Quantum bond vibrations in a C₁₉H₁₃⁻ skeleton with one five-membered ring, one six-membered ring and two seven-membered rings

In a Su–Schrieffer–Heeger model without Coulomb terms, 20 π electrons in all, each of spin ½, move on 19 carbon atoms, bonded along 1–2–3–4–5–6–7–8–9–10–11–12–13–14–1, 3–12, 5–11, 6–19–18–17–16–15–7. The one-electron matrix h has −t on each of the 22 bonds, and each t is the coordinate of its own untruncated oscillator, with the potential (t − 1)²/κ and the quantum ω. In units of an unstrained bond's hopping, κ = 0.4 and ω = 0.05. Enclose the ground energy E, counted from the free oscillators' zero-point energy.

Bounds are rounded outwards (lower ones down, upper ones up), and both terms of a bond's energy are rounded so as to lower it. The tables' gaps come from the printed numbers.

At t = 1, det(x + h) = x¹⁹ − 22x¹⁷ + 200x¹⁵ − 2x¹⁴ − 979x¹³ + 22x¹² + 2818x¹¹ − 84x¹⁰ − 4888x⁹ + 126x⁸ + 5027x⁷ − 34x⁶ − 2882x⁵ − 80x⁴ + 798x³ + 58x² − 73x − 8. The occupied Hückel levels are −2.511, −2.152, −1.733, −1.590, −1.403, −1.250, −1.096, −0.794, −0.417, 0.115, which before rounding give −25.659. A Lewis structure that doubles 1–14, 3–4, 5–11, 6–19, 7–8, 9–10, 12–13, 15–16, 17–18, at t = 1.4, gives E ≤ −9·2.4 = −21.6.

At any geometry the electrons' energy is at least −tr|X| + μ, with X = h − μ, and tr|X| ≤ tr(A + XA⁻¹X)/2 for every matrix A > 0. That is quadratic in the t's, so H lies above a set of softened harmonic oscillators. For μ = 0 and a diagonal A, each atom adds −A/2. A bond gains −ct², with c the mean of 1/A on its two atoms, and its ground energy is −c/(1 − κc) + (ω/2)(√(1 − κc) − 1).
A = 1.9, as in McClelland's bound, gives E ≥ −19·0.95 − 22(0.6667 + 0.0028) = −32.779. Better, take A = 1.8 on the 13 atoms with two bonds and 2.2 on the six atoms with three bonds:
nine bonds of type 2–2: c = 5/9, 1 − κc = 7/9, energy −0.7143 − 0.003
eight bonds of type 2–3: c = 50/99, 1 − κc = 79/99, energy −0.633 − 0.0027
five bonds of type 3–3: c = 5/11, 1 − κc = 9/11, energy −0.5556 − 0.0024
So E ≥ −(13·1.8 + 6·2.2)/2 − 9·0.7173 − 8·0.6357 − 5·0.558 = −32.6313.

From above, relaxing the bonds to t = 1 + κp, with p the bond order, moves the levels to −3.06, −2.65, −2.16, −1.98, −1.73, −1.57, −1.38, −0.96, −0.52, 0.07, at an elastic cost of 3.115. From the unrounded levels, that determinant gives E ≤ −28.747, and mixing in states with one phonon and one electron–hole pair gives E ≤ −28.774 (20 ms). The unrounded levels' HOMO–LUMO gap goes from 0.277 to 0.475. The tables give upper minus lower bound relative to the upper bound's gain over Hückel, here 3.115. The choice A = |X|, with μ at the Fermi level, makes the inequality exact at one geometry. At the relaxed one its diagonal is 1.68, 1.62, 1.97, 1.55, 1.92, 1.83, 1.89, 1.54, 1.63, 1.56, 1.87, 1.93, 1.63, 1.67, 1.54, 1.61, 1.57, 1.60, 1.55. The first two rows are worked above, and each later bound is a separate certificate with a full matrix A.
A | E ≥ | gap
a number | −32.779 | 129%
by number of bonds | −32.6313 | 124%
|X| with every t ≈ 1.23 | −29.721 | 30%
|X| at the relaxed geometry | −28.881 | 3.4%
optimized (30 ms) | −28.877 | 3.3%

At the relaxed geometry the comparison potential touches the true one and is convex, so for classical nuclei that geometry is the global minimum (to 10⁻⁶ in energy). The optimized A leaves frequencies of 0.53 to 0.90 times ω. Against the determinant it loses 0.130, 2.6% of that in the potential's minimum and 97.4% in zero-point energy, while the phonon admixture gains 0.027. Uncertified:
bonds | Hückel p | relaxed t | mean t in the lower bound
1–2 | 0.72 | 1.30 | 1.29
1–14 | 0.59 | 1.23 | 1.23
2–3 | 0.55 | 1.22 | 1.22
3–4 | 0.58 | 1.23 | 1.23
3–12 | 0.48 | 1.20 | 1.20
4–5 | 0.61 | 1.25 | 1.25
5–6 | 0.44 | 1.16 | 1.16
5–11 | 0.51 | 1.21 | 1.20
6–7 | 0.49 | 1.18 | 1.18
6–19 | 0.62 | 1.27 | 1.27
7–8 | 0.63 | 1.28 | 1.27
7–15 | 0.45 | 1.16 | 1.17
8–9 | 0.56 | 1.20 | 1.21
9–10 | 0.73 | 1.31 | 1.30
10–11 | 0.49 | 1.18 | 1.19
11–12 | 0.53 | 1.21 | 1.21
12–13 | 0.56 | 1.22 | 1.22
13–14 | 0.72 | 1.29 | 1.29
15–16 | 0.75 | 1.32 | 1.31
16–17 | 0.54 | 1.19 | 1.20
17–18 | 0.70 | 1.30 | 1.29
18–19 | 0.59 | 1.21 | 1.22

one change | range of relaxed t | E ≥, relaxed A | E ≥, optimized A | E ≤ | gap
ω = 0.03 | as above | −28.828 | −28.827 | −28.764 | 2.0%
ω = 0.3 | as above | −29.546 | −29.448 | −28.886 | 17%
ω = 0.5 | as above | −30.077 | −29.854 | −28.956 | 27%
ω = 1 | as above | −31.406 | −30.766 | −29.093 | 49%
κ = 0.1 | 1.04 to 1.08 | −26.466 | −26.465 | −26.435 | 3.9%
κ = 0.2 | 1.08 to 1.16 | −27.271 | −27.270 | −27.212 | 3.7%
κ = 0.3 | 1.12 to 1.24 | −28.076 | −28.073 | −27.992 | 3.5%
κ = 1.2 | 1.39 to 2.06 | unstable | −35.381 | −35.150 | 2.4%
κ = 1.5 | 1.46 to 2.35 | unstable | −37.882 | −37.598 | 2.4%